Stability against breakup of a negative biexciton with hole masses 5 and 1 and electron masses 3, 1 and 1 in a plane

Five point charges move in a continuous plane, with H = Σ pᵢ²/2mᵢ + Σᵢ<ⱼ qᵢqⱼ/rᵢⱼ and ħ = 1. Particles 1 to 5 have charges +1, −1, +1, −1, −1 and masses 5, 3, 1, 1, 1. E is the bottom of the spectrum, at zero total momentum, with identical particles symmetric in space. Labels such as 12 name groups of particles. Is there a bound state, and by how much?

All bounds are rounded outwards (lower ones down, upper ones up). Percentages come from the printed numbers and, except the first trial function's, are rounded down.

By the HVZ theorem the continuum starts at the lowest breakup into two fragments. A trial energy proves binding only against lower bounds on those. A fragment with no attraction counts as 0, and a pair with attraction −g/r and ν = 1/mᵢ + 1/mⱼ has −2g²/ν. Triples are bounded below by a verified local energy (Barta) or by their pairs, and quadruples by a splitting into triples. Upper bounds come from Gaussians or from their own breakups. Rounded outwards:
12: g = 1, ν = 8/15, energy −3.75
14, 15: g = 1, ν = 1.2, energy [−1.6667, −1.6666]
23: g = 1, ν = 4/3, energy −1.5
34, 35: g = 1, ν = 2, energy −1
123: [−3.7579, −3.7500], not shown to be below its pair 12
124, 125: [−3.7592, −3.7500], not shown to be below its pair 12
134, 135: [−1.6883, −1.6782], at least 0.68% below its pair 14
145: [−1.8700, −1.8573], at least 11% below its pair 14
234, 235: [−1.5285, −1.5201], at least 1.3% below its pair 23
345: [−1.1297, −1.1215], at least 12% below its pair 34
1234, 1235: [−5.1969, −4.7724]
1245: [−3.7747, −3.7500]
1345: [−3.4646, −2.9443]
2345: [−1.7723, −1.5201]

The breakups, up to symmetry, are:
fragments | their charges | energy
345 + 12 | −1, 0 | [−4.8797, −4.8715]
1234 + 5 | 0, −1 | [−5.1969, −4.7724]
124 + 35 | −1, 0 | [−4.7592, −4.7500]
123 + 45 | +1, −2 | [−3.7579, −3.7500]
1245 + 3 | −2, +1 | [−3.7747, −3.7500]
145 + 23 | −1, 0 | [−3.3700, −3.3573]
234 + 15 | −1, 0 | [−3.1952, −3.1867]
1345 + 2 | 0, −1 | [−3.4646, −2.9443]
134 + 25 | +1, −2 | [−1.6883, −1.6782]
2345 + 1 | −2, +1 | [−1.7723, −1.5201]
245 + 13 | −3, +2 | 0
The threshold is in [−5.1969, −4.8715].

A first trial function is exp(−Σ aᵢⱼrᵢⱼ²), with a₁₂ = 5.5, a₁₄ = a₁₅ = 0.0073, a₂₃ = 0.0060, a₃₄ = a₃₅ = 0.16 and the rest zero. Its kinetic energy is Σaν ≈ (5.5 × 8/15 + 2 × 0.0073 × 1.2 + 0.0060 × 4/3 + 2 × 0.16 × 2) ≈ 3.60. Each ⟨1/r⟩ is √(2π/Ω), where Ω is the pair's resistance in a network of conductances aᵢⱼ: Ω₁₂ = 0.1817, Ω₁₃ = 50.11, Ω₁₄ = Ω₁₅ = 51.81, Ω₂₃ = 50.18, Ω₂₄ = Ω₂₅ = 51.89, Ω₃₄ = Ω₃₅ = 6.073, Ω₄₅ = 11.95. The potential energy is −5.880 + 0.3541 − 2 × 0.3482 − 0.3539 + 2 × 0.3480 − 2 × 1.017 + 0.7251 ≈ −7.19. The total, about −3.59, is 31% short of −5.1969.

Sums of such Gaussians, symmetrized and with every aᵢⱼ locally optimized as a random search adds terms, under a growing cap on their widths, give in ball arithmetic the upper bounds U. Margins are relative, and rounded down.
Gaussians | U | margin below −5.1969 | below −4.8715 (no proof) | seconds
1 | −3.79 | −27.1% | −22.3% | 0.07
4 | −4.70 | −9.57% | −3.53% | 0.3
12 | −4.83 | −7.06% | −0.852% | 1.1
35 | −4.9083 | −5.56% | 0.755% | 2.6
100 | −4.9330 | −5.08% | 1.26% | 6.5
300 | −4.9384 | −4.98% | 1.37% | 33

The best U is 0.067 below the fragments' own upper bound, but two upper bounds prove nothing. Binding stays unproved until 1234 + 5 can be shown to lie above −4.9384. A separate splitting of H into triples gives E ≥ −6.520, so the binding energy is at most 1.65.

In the last trial state (⟨1/r⟩ is rounded so as to raise the energy, and ⟨r⟩ is uncertified):
pairs | qᵢqⱼ | ⟨1/r⟩ | ⟨r⟩ | ⟨r⟩ of the pair alone
12 | −1 | 7.1645 | 0.288 | 0.267
13 | +1 | 1.0475 | 1.68 | –
14, 15 | −1 | 1.0484 | 1.94 | 0.600
23 | −1 | 1.1963 | 1.68 | 0.667
24, 25 | +1 | 0.90509 | 1.96 | –
34, 35 | −1 | 1.4699 | 1.53 | 1.00
45 | +1 | 0.66305 | 2.31 | –